A renormalized lower bound for the spin-½ XYZ chain

Each site n ∈ ℤ has a spin Sₙ of length ½ (ħ = 1), and

H = Σₙ [−SˣₙSˣₙ₊₁ − 0.5 SʸₙSʸₙ₊₁ − 1.5 SᶻₙSᶻₙ₊₁].

Bound the ground-state energy per site, e, by consistent marginals that a matrix-product tensor compresses.

Bounds are rounded outwards (lower ones down, upper ones up). Gaps come from the printed numbers.

Take the matrix-product state with A(↑) = [[7, 0], [0, 2]] and A(↓) = [[0, −2], [−2, 0]]. On the entries 11, 12, 22 of a symmetric M, its transfer map M → ΣAMAᵀ is [[49, 0, 4], [0, 18, 0], [4, 0, 4]], with leading eigenvalue (53 + √2089)/2 ≈ 49.35. Contracting with the fixed point [[0.919, 0], [0, 0.081]] (shown rounded) on both sides gives ⟨SˣₙSˣₙ₊₁⟩ = 0.04196, ⟨SʸₙSʸₙ₊₁⟩ = −0.03794 and ⟨SᶻₙSᶻₙ₊₁⟩ = 0.24238, so e ≤ −0.3865. Bond dimension χ = 16 gives e ≤ −0.386955. The best product state found has −0.375000, which puts the correlation energy at about 0.011955. Gaps to −0.386955, in brackets below, are fractions of that.

Minimizing the energy over density matrices of a window whose left and right marginals agree gives e ≥ −0.50001 on 2 sites (946%), −0.401 on 3 (117%), −0.401 on 4 (117%), −0.3898 on 5 (24%), −0.3898 on 6 (24%), −0.38765 on 7 (5.8%) and −0.38765 on 8 (5.8%), the last in 8 s.

Beyond six sites, keep only ω = (1⊗W⊗1)ρ(1⊗W⊗1)ᵀ, of side 4χ², where W sends the inner spins to the product of their matrices: ↑↑ → [[49, 0], [0, 4]], ↑↓ → [[0, −14], [−4, 0]], ↓↑ → [[0, −4], [−14, 0]], ↓↓ → [[4, 0], [0, 4]], and so on. If R and L multiply in one more spin's matrix on the right and on the left, the next length's ω′ ⪰ 0 has tr_right ω′ = (1⊗R)ω(1⊗R)ᵀ and tr_left ω′ = (L⊗1)ω(L⊗1)ᵀ. The state is also averaged over the rotation by π about z and the rotation by π about x, which the six-site ρ must respect. The true state meets all these conditions whatever the tensor, so each entry below is a lower bound on e. A column ends when it stalls, closes the gap or grows costly.

sites | side of ρ | the tensor above | a χ = 3 tensor with energy −0.386950 | a χ = 4 tensor with energy −0.386953
8 | 256 | −0.38765 (5.8%), 0.08 s | −0.38765 (5.8%), 0.2 s | −0.38765 (5.8%), 2 s
12 | 4096 | −0.38727 (2.6%), 0.1 s | −0.387018 (0.53%), 0.8 s | −0.387013 (0.49%), 9 s
16 | 65536 | −0.38726 (2.6%), 0.2 s | −0.386974 (0.16%), 2 s | −0.386964 (0.075%), 15 s
24 | 2²⁴ | −0.38726 (2.6%), 0.4 s | −0.386971 (0.13%), 3 s | −0.386960 (0.042%), 32 s
32 | 2³² | not run | −0.386971 (0.13%), 4 s | not run

Compression leaves a gap of 0.000005 at best in this table, 139 times smaller than the 0.000695 of eight full sites. A random χ = 2 tensor gives −0.38723 (2.3%) on 12 sites, which beats the tensor above there. Altogether −0.386960 ≤ e ≤ −0.386955. The lower bound comes from the table's entry for 24 sites and χ = 4, and the upper from the state with χ = 16, by separate certificates that are not printed.

uncertified mean | optimum on 24 sites, χ = 4 | a trial state of large χ
SˣₙSˣₙ₊₁ | 0.0503 | 0.0502
SʸₙSʸₙ₊₁ | −0.0449 | −0.0448
SᶻₙSᶻₙ₊₁ | 0.2394 | 0.2394